Density-matrix bounds for BeH₃⁻ as the orbital space grows

The model geometry is planar D3h, with these bond lengths in Å: each Be–H 1.43. H(M) is the Coulomb Hamiltonian of 6 electrons in the 3 highest filled orbitals of restricted Hartree–Fock/def2-SVP and the first M − 3 of their MP2 natural virtual orbitals, with 1 inner orbital (1 a₁) kept full. This finite model is defined by its integrals in double precision, and its lower bounds say nothing about the continuum.

Orbitals (C2v labels; main atomic weights; outer means beyond the valence shells):
1 (a₁): σ(Be–H); H 1s 59%, Be 2s 41%
2 (a₁): σ(Be–H1); H1 1s 57%, H2/H3 1s 28%
3 (b₂): σ(Be–H2, Be–H3); H2/H3 1s 85%, Be 2p 15%
4 (a₁): σ*(Be–H); Be 2s 57%, H 1s 41%
5 (a₁): σ*(Be–H1); Be 2p 81%, H1 1s 10%
6 (b₂): on Be; Be 2p 81%, H2/H3 1s 14%
7 (a₁), 8 (b₂), 9 (a₁): outer
10 (b₁): Be 2pπ
11 (a₁): outer H2/H3 p
12 (b₂): outer
13 (a₂): outer H2/H3 p
14 (b₁): outer H1 p
15 (b₂): outer H p

E(M) is its lowest singlet eigenvalue, in millihartree (mEh) from the Hartree–Fock determinant Φ, at −16.3209 hartree. How tight are the lower bounds at M = 4, 6, 8, 9, 10, 14 and 15, and does a bound for one space hold in the next?

Energy bounds are rounded outwards (lower ones down, upper ones up), and the tabulated MP2, CCSD and CCSD(T) energies towards E. The gaps and percentages that follow come from the printed numbers, and are rounded up where marked ≤.

⟨H⟩ is linear in the one- and two-electron density matrices (the moments), so its minimum under conditions that every state obeys is a lower bound, here certified in interval arithmetic. The minimizing moments are called the optimum. With annihilators a, occupations n = a†a and their total N, ⟨B†B⟩ ≥ 0 for any linear combination B of monomials aa (D), a†a† (Q) or a†a (G). For aaa (T1) or a†aa (T2), the three-electron terms cancel in ⟨B†B + BB†⟩ ≥ 0. The moments are spin-invariant, and obey the sum rules ⟨X(N − 6)⟩ = ⟨XS_z⟩ = 0 for X = 1 or a†a.

The MP2 occupations of orbitals 4 to 15 are 0.0098, 0.0087, 0.0087, 0.0064, 0.0064, 0.0058, 0.0037, 0.0017, 0.0017, 0.0016, 0.0016, 0.0015. Full CI gives the trial states Ψ, which are numerically exact.
M | determinants | totally symmetric singlet functions | distinct moments | E ≤
4 | C(4,3)² = 16 | 7 | 53 | −4.9587
6 | C(6,3)² = 400 | 95 | 204 | −35.1681
8 | C(8,3)² = 3,136 | 606 | 583 | −45.7753
9 | C(9,3)² = 7,056 | 1,292 | 918 | −58.8625
10 | C(10,3)² = 14,400 | 1,574 | 1,001 | −60.9304
14 | C(14,3)² = 132,496 | 10,792 | 2,863 | −78.21
15 | C(15,3)² = 207,025 | 16,683 | 3,795 | −83.99

Lower bounds, each with its gap over the correlation energy −E(M) and its seconds (– was not run):
M | DQ | DQG | DQG+T1 | DQG+T1+T2
4 | −4.9588 (≤ 0.0021%, 0.03) | −4.9588 (≤ 0.0021%, 0.06) | −4.9588 (≤ 0.0021%, 0.07) | −4.9588 (≤ 0.0021%, 0.1)
6 | −70.4 (100%, 0.09) | −40.53 (15%, 0.2) | −35.558 (1.1%, 0.3) | −35.1969 (0.082%, 0.8)
8 | −113.3 (148%, 0.3) | −54.74 (20%, 0.5) | −49.65 (8.5%, 1) | −45.8958 (0.26%, 6.5)
9 | −163.3 (177%, 0.6) | −66.95 (14%, 1.1) | −63.31 (7.6%, 2.3) | −58.9666 (0.18%, 20)
10 | −170.0 (179%, 0.9) | −69.63 (14%, 1.2) | −66.25 (8.7%, 2.8) | −61.0723 (0.23%, 27)
14 | −208.7 (167%, 15) | −86.39 (10%, 21) | – | –
15 | −217.7 (159%, 48) | −90.59 (7.9%, 47) | – | –
At M = 4 there are only two holes, for which Q is exact.

At M = 6 (moments are uncertified), the DQG optimum violates T1, for example on orbitals 1 [σ(Be–H)], 2 [σ(Be–H1)], 3 [σ(Be–H2, Be–H3)], 5 [σ*(Be–H1)] and 6 [on Be]. Take B₁ = a₆↑a₃↓a₁↑ and B₂ = a₅↓a₂↑a₁↑ (braces are anticommutators).
rounded mean of | Ψ | DQG
{B₁†, B₁} = n₁↑n₃↓n₆↑ + (1−n₁↑)(1−n₃↓)(1−n₆↑) = 1 − n₁↑ − n₃↓ − n₆↑ + n₁↑n₃↓ + n₁↑n₆↑ + n₃↓n₆↑ | 0.0035 | 0.0014
{B₂†, B₂} = n₁↑n₂↑n₅↓ + (1−n₁↑)(1−n₂↑)(1−n₅↓) | 0.0014 | 0.0003
{B₁†, B₂} = [n₁↑ + (1−n₁↑)]a†₃↓a†₆↑a₅↓a₂↑ = a†₃↓a†₆↑a₅↓a₂↑ | 0.0007 | 0.0016
In the last column the cross term's size exceeds the Cauchy–Schwarz limit √(0.0014×0.0003) = 0.0006. For B = B₁ − B₂, ⟨B†B + BB†⟩ = 0.0014 + 0.0003 − 2×0.0016 = −0.0015, against 0.0035 in Ψ. Alone, this 2×2 block gives E ≥ −40.43, closing 1.9% of the gap.

At M = 6, the DQG optimum violates T2, for example on orbitals 1 [σ(Be–H)], 2 [σ(Be–H1)], 4 [σ*(Be–H)] and 5 [σ*(Be–H1)]. Take B₁ = a†₂↓a₅↑a₁↑ and B₂ = a†₁↓a₄↑a₁↑.
rounded mean of | Ψ | DQG
{B₁†, B₁} = n₁↑(1−n₂↓)n₅↑ + (1−n₁↑)n₂↓(1−n₅↑) = n₂↓ − n₁↑n₂↓ + n₁↑n₅↑ − n₂↓n₅↑ | 0.0076 | 0.0065
{B₂†, B₂} = n₁↑(1−n₁↓)n₄↑ + (1−n₁↑)n₁↓(1−n₄↑) | 0.0043 | 0.0005
{B₁†, B₂} = −[n₁↑ + (1−n₁↑)]a†₁↓a†₅↑a₄↑a₂↓ = −a†₁↓a†₅↑a₄↑a₂↓ | −0.0034 | −0.0033
In the last column the cross term's size exceeds the Cauchy–Schwarz limit √(0.0065×0.0005) = 0.0018. For B = B₁ + 2B₂, ⟨B†B + BB†⟩ = 0.0065 + 4×0.0005 − 4×0.0033 = −0.0047, against 0.0112 in Ψ. Alone, this 2×2 block gives E ≥ −40.50, closing 0.6% of the gap.

At M = 8, the DQG optimum violates T1, for example on orbitals 1 [σ(Be–H)], 2 [σ(Be–H1)], 3 [σ(Be–H2, Be–H3)], 4 [σ*(Be–H)], 5 [σ*(Be–H1)] and 6 [on Be]. Take B₁ = a₃↑a₂↑a₁↓, B₂ = a₆↑a₄↑a₂↓ and B₃ = a₆↑a₅↑a₁↓, with {B₁†, B₂} = 0.
rounded mean of | Ψ | DQG
{B₁†, B₁} = n₁↓n₂↑n₃↑ + (1−n₁↓)(1−n₂↑)(1−n₃↑) = 1 − n₁↓ − n₂↑ − n₃↑ + n₁↓n₂↑ + n₁↓n₃↑ + n₂↑n₃↑ | 0.97175 | 0.97761
{B₂†, B₂} = n₂↓n₄↑n₆↑ + (1−n₂↓)(1−n₄↑)(1−n₆↑) | 0.00807 | 0.00695
{B₃†, B₃} = n₁↓n₅↑n₆↑ + (1−n₁↓)(1−n₅↑)(1−n₆↑) | 0.00445 | 0.00182
{B₁†, B₃} = [n₁↓ + (1−n₁↓)]a†₂↑a†₃↑a₆↑a₅↑ = a†₂↑a†₃↑a₆↑a₅↑ | −0.01527 | −0.03326
{B₂†, B₃} = [n₆↑ + (1−n₆↑)]a†₂↓a†₄↑a₅↑a₁↓ = a†₂↓a†₄↑a₅↑a₁↓ | 0.00333 | 0.00307
For B = B₁ − 8B₂ + 20B₃, the last column gives ⟨B†B + BB†⟩ = 0.97761 + 64×0.00695 + 400×0.00182 − 40×0.03326 − 320×0.00307 = −0.16239, against 1.59183 in Ψ. Alone, this 3×3 block gains next to nothing.

At M = 8, the DQG optimum violates T2, for example on orbitals 1 [σ(Be–H)], 2 [σ(Be–H1)], 3 [σ(Be–H2, Be–H3)], 4 [σ*(Be–H)], 5 [σ*(Be–H1)] and 6 [on Be]. Take B₁ = a†₅↓a₂↑a₁↑, B₂ = a†₆↓a₃↑a₁↑ and B₃ = a†₁↓a₄↑a₁↑.
rounded mean of | Ψ | DQG
{B₁†, B₁} = n₁↑n₂↑(1−n₅↓) + (1−n₁↑)(1−n₂↑)n₅↓ = n₅↓ + n₁↑n₂↑ − n₁↑n₅↓ − n₂↑n₅↓ | 0.9779 | 0.9836
{B₂†, B₂} = n₁↑n₃↑(1−n₆↓) + (1−n₁↑)(1−n₃↑)n₆↓ | 0.9779 | 0.9836
{B₃†, B₃} = n₁↑(1−n₁↓)n₄↑ + (1−n₁↑)n₁↓(1−n₄↑) | 0.0049 | 0.0007
{B₁†, B₂} = −[n₁↑ + (1−n₁↑)]a†₂↑a†₆↓a₅↓a₃↑ = −a†₂↑a†₆↓a₅↓a₃↑ | −0.0027 | −0.0036
{B₁†, B₃} = [n₁↑ + (1−n₁↑)]a†₁↓a†₂↑a₅↓a₄↑ = a†₁↓a†₂↑a₅↓a₄↑ | −0.0311 | −0.0338
{B₂†, B₃} = [n₁↑ + (1−n₁↑)]a†₁↓a†₃↑a₆↓a₄↑ = a†₁↓a†₃↑a₆↓a₄↑ | 0.0311 | 0.0338
For B = B₁ − B₂ + 20B₃, the last column gives ⟨B†B + BB†⟩ = 0.9836 + 0.9836 + 400×0.0007 + 2×0.0036 − 40×0.0338 − 40×0.0338 = −0.4496, against 1.4332 in Ψ. Alone, this 3×3 block gives E ≥ −54.69, closing 0.6% of the gap.

The best bounds enclose the fall in E at each step. The last two columns name the first trial state that lies below the smaller space's lower bound.
step | at least | at most | undercuts DQG | undercuts DQ
4 → 6 | −4.9588 − (−35.1681) = 30.2093 | −4.9587 − (−35.1969) = 30.2382 | M = 6 | M = 6
6 → 8 | −35.1969 − (−45.7753) = 10.5784 | −35.1681 − (−45.8958) = 10.7277 | M = 8 | M = 14
8 → 9 | −45.8958 − (−58.8625) = 12.9667 | −45.7753 − (−58.9666) = 13.1913 | M = 9 | none here
9 → 10 | −58.9666 − (−60.9304) = 1.9638 | −58.8625 − (−61.0723) = 2.2098 | M = 14 | none here
10 → 14 | −61.0723 − (−78.21) = 17.1377 | −60.9304 − (−86.39) = 25.4596 | M = 14 | none here
14 → 15 | −86.39 − (−83.99) = −2.4, but 0 since the spaces are nested | −78.21 − (−90.59) = 12.38 | none here | none here
So a bound does not carry over: the best one for M = 4, 6, 8, 9 or 10 is provably false in the next space.

Floating-point approximations, and the side of E(M) on which the bounds put them:
M | MP2 | CCSD | CCSD(T)
4 | −4.02 above | −4.9588 undecided | −4.9588 undecided
6 | −23.6 above | −35.010 above | −35.120 above
8 | −32.2 above | −45.50 above | −45.697 above
9 | −41.1 above | −58.57 above | −58.776 above
10 | −43.0 above | −60.59 above | −60.831 above
14 | −57.1 above | −77.85 above | −78.12 above
15 | −61.8 above | −83.62 above | −83.91 above
With all 20 virtual orbitals, MP2 gives −68.4.